Eleven neutrons in the 0i13/2 shell with a delta force: bounds on the lowest I = 13/2 level

Eleven neutrons occupy one j = 13/2 orbit, a finite basis of 14 states, as in the simplest model of ¹⁹³Pb on a ¹⁸²Pb core. In MeV,
H = −2 n₀ − 0.49 n₂ − 0.27 n₄ − 0.17 n₆ − 0.12 n₈ − 0.08 n₁₀ − 0.05 n₁₂,
where n_J counts the pairs of angular momentum J = 0, 2, …, 12. The pair energies are those of an attractive contact force, scaled and rounded. Bound E, the lowest of the two levels with total spin I = 13/2.

Bounds are rounded outwards (lower ones down, upper ones up), and the certificate's collected terms down. Gaps and percentages come from the printed numbers.

⟨H⟩ depends only on the mean n_J ≥ 0, so minimizing it under any conditions that every state obeys bounds E from below. There are 11·10/2 = 55 pairs, so E ≥ 55·(−2) = −110. Written as a sum over pairs, I² fixes X = 6 n₂ + 20 n₄ + 42 n₆ + 72 n₈ + 110 n₁₀ + 156 n₁₂ at I(I + 1) + 11·9·j(j + 1) = 195/4 + 19305/4 = 4875. These sum rules give −49.063, at n₀ = 95/4 and n₁₂ = 125/4.

The square of the rank-k multipole operator (k = 2, …, 13) can't be negative. Recoupled into pairs, it is G_k = 11 + 2 Σ R_k(J) n_J ≥ 0, with R_k(J) = −14{13/2 13/2 J; 13/2 13/2 k} (a 6j symbol). The three holes form pairs too. In a channel of w = 2J + 1 states, reordering the operators counts h_J = n_J + w(1 − 2·11/14) ≥ 0 of them, so n₀ ≥ 4/7, n₂ ≥ 20/7, n₄ ≥ 36/7, n₆ ≥ 52/7, n₈ ≥ 68/7, n₁₀ ≥ 12 and n₁₂ ≥ 100/7. With v particles unpaired (the seniority), the quasi-spin Casimir gives n₀ = (11 − v)(5 − v)/28. The levels divide into 1 with v = 1 and 1 with v = 3, so n₀ ≤ 10/7.

Of these 20 inequalities the minimum violates twelve. Each step imposes the violated one that raises the bound most. Only the closest runners-up are named, and bounds come from the unrounded minima.
1. G₁₃ ≈ 11 − 2 n₀ − 1.3 n₂ − 0.4673 n₄ − 0.0885 n₆ − 0.008 n₈ − 0.0003 n₁₀ − 3×10⁻⁶ n₁₂ is −36.5 there. Imposing G₁₃ ≥ 0 gives E ≥ −15.598, at n₀ ≈ 5.36, n₈ ≈ 34.15 and n₁₂ ≈ 15.49. In its place, n₀ ≤ 10/7 would give −15.750, G₃ (which was −59) would give −21.525 and G₇ (which was −44) would give −26.033.
2. Imposing n₀ ≤ 10/7 gives E ≥ −10.498, at n₀ = 10/7, n₂ ≈ 4.595, n₆ ≈ 24.499 and n₁₂ ≈ 24.477. In its place, n₂ ≥ 20/7 would give −13.130, G₁₁ (which was −11) would give −13.865 and n₄ ≥ 36/7 would give −14.004.
3. G₁₁ ≈ 11 − 2 n₀ + 0.6231 n₂ + 0.224 n₄ − 0.8221 n₆ − 0.3367 n₈ − 0.0335 n₁₀ − 0.0007 n₁₂ is −9.15 there. Imposing G₁₁ ≥ 0 gives E ≥ −10.373, at n₀ = 10/7, n₂ ≈ 5.85, n₆ ≈ 3.67, n₈ ≈ 26.03 and n₁₂ ≈ 18.03. In its place, n₁₀ ≥ 12 would give −10.378.
4. Imposing n₁₀ ≥ 12 gives E ≥ −10.311, at n₀ = 10/7, n₂ ≈ 5.64, n₆ ≈ 7.90, n₈ ≈ 14.09, n₁₀ = 12 and n₁₂ ≈ 13.94. In its place, G₅ (which was −27) would give −10.369.
5. Imposing n₄ ≥ 36/7 gives E ≥ −10.310, at n₀ = 10/7, n₂ ≈ 3.58, n₄ = 36/7, n₆ ≈ 11.84, n₈ ≈ 4.09, n₁₀ = 12 and n₁₂ ≈ 16.91. In its place, G₅ (which was −7.2) would give −10.311.
6. G₃ = 11 − (48620 n₀ + 31603 n₂ + 2105 n₄ − 19994 n₆ − 16654 n₈ + 10725 n₁₀ + 17303 n₁₂)/24310 is −1.75 there. Imposing G₃ ≥ 0 gives E ≥ −10.251, at n₀ = 10/7, n₂ ≈ 4.18, n₄ = 36/7, n₆ ≈ 1.87, n₈ ≈ 16.54, n₁₀ = 12 and n₁₂ ≈ 13.83. In its place, n₈ ≥ 68/7 would give −10.284.
7. G₅ = 11 − (184756 n₀ + 39083 n₂ − 81415 n₄ − 2886 n₆ + 64614 n₈ − 60159 n₁₀ + 73931 n₁₂)/92378 is −3.86 there. Imposing G₅ ≥ 0 gives E ≥ −10.182, at n₀ = 10/7, n₂ ≈ 3.51, n₄ = 36/7, n₆ ≈ 7.62, n₈ ≈ 9.95, n₁₀ = 12 and n₁₂ ≈ 15.35. In its place, n₆ ≥ 52/7 would give −10.184.
Now all 20 hold, and G₁₃ and G₁₁ are no longer tight. For a certificate, subtract the conditions with rounded multipliers, collect terms, and give all 55 pairs the lowest coefficient:
H ≥ H − 1.3942 (10/7 − n₀) − 0.034589 h₁₀ − 0.035417 h₄ − 0.10332 G₃ − 0.017777 G₅ − 0.0025728 (X − 4875)
≥ 9.81583 − 0.36361 n₀ − 0.36360 n₂ − 0.36360 n₄ − 0.36359 n₆ − 0.36359 n₈ − 0.36360 n₁₀ − 0.36360 n₁₂
≥ 9.81583 − 55·0.36361 ≥ −10.183. The unrounded certificate, which isn't printed, proves the stronger −10.182.
Leaving out one group at a time, the linear program falls to −10.791 without seniority, to −10.265 without the odd-rank G_k and to −10.208 without the hole pairs, and can spare the even-rank G_k.

Trial states in this sector bound E from above. One of greatest G₂, with n_J ≈ 1.15, 2.86, 6.13, 7.83, 9.75, 12.01, 15.28, gives E ≤ −9.572. The best I = 13/2 vector in 14 determinants (10 ms), with n_J ≈ 1.43, 2.98, 5.36, 7.74, 10.12, 12.50, 14.88, gives E ≤ −10.035. (The state of seniority 1 does as well, to three decimals.) The best vector's excess of 0.148 MeV over −10.183 comes from the certificate's terms (multiplier times value in the unrounded state), led by 0.10332·1.00 for G₃ (70%), 0.017777·1.00 for G₅ (12%), 0.034589·0.497 for h₁₀ (12%) and 0.035417·0.216 for h₄ (5%). The other 1% is rounding and smaller terms.

For O of the form a†a†a† (T1) or a†a†a (T2), the three-body terms of O†O + OO† ≥ 0 cancel, which leaves 34 matrix conditions on the n_J, of size ≤ 7. Step 7 violates ten, above all T2 at rank 7/2. That one implies −128 n₀ − 64 n₂ + 124 n₄ + 37 n₆ − 47 n₈ + 92 n₁₀ − 78 n₁₂ ≥ 0, where step 7 has −49, and this cut alone gives −10.167. With all 34, a minimum (uncertified) has n_J ≈ 1.43, 3.30, 5.34, 7.64, 9.84, 12.25, 15.20.
conditions | E ≥ | gap | time
sum rules | −49.063 | 2539% | <1 ms
linear program | −10.182 | 9.6% | 2 ms
+ T1 | −10.182 | 9.6% | 20 ms
+ T2 | −10.135 | 6.5% | 50 ms
Gaps to the upper bound are shares of the 1.537 MeV of binding below −8.498, the mean energy of all states. So −10.135 ≤ E ≤ −10.035 MeV, with the lower bound from the T2 row, whose own certificate isn't printed.

Adding ⟨H⟩ ≤ −10.03 and extremizing each n_J encloses its mean in the true lowest state.
J | linear program | + T1, T2
0 | 1.32 to 1.43 | 1.35 to 1.43
2 | 2.85 to 3.67 | 2.85 to 3.46
4 | 5.14 to 6.21 | 5.14 to 6.14
6 | 7.42 to 8.53 | 7.42 to 8.38
8 | 9.71 to 10.95 | 9.71 to 10.78
10 | 12.00 to 13.76 | 12.00 to 13.55
12 | 14.28 to 15.44 | 14.28 to 15.41
An average state has n₀ = 55/91, so the lowest one has at least 2.2 times as many J = 0 pairs.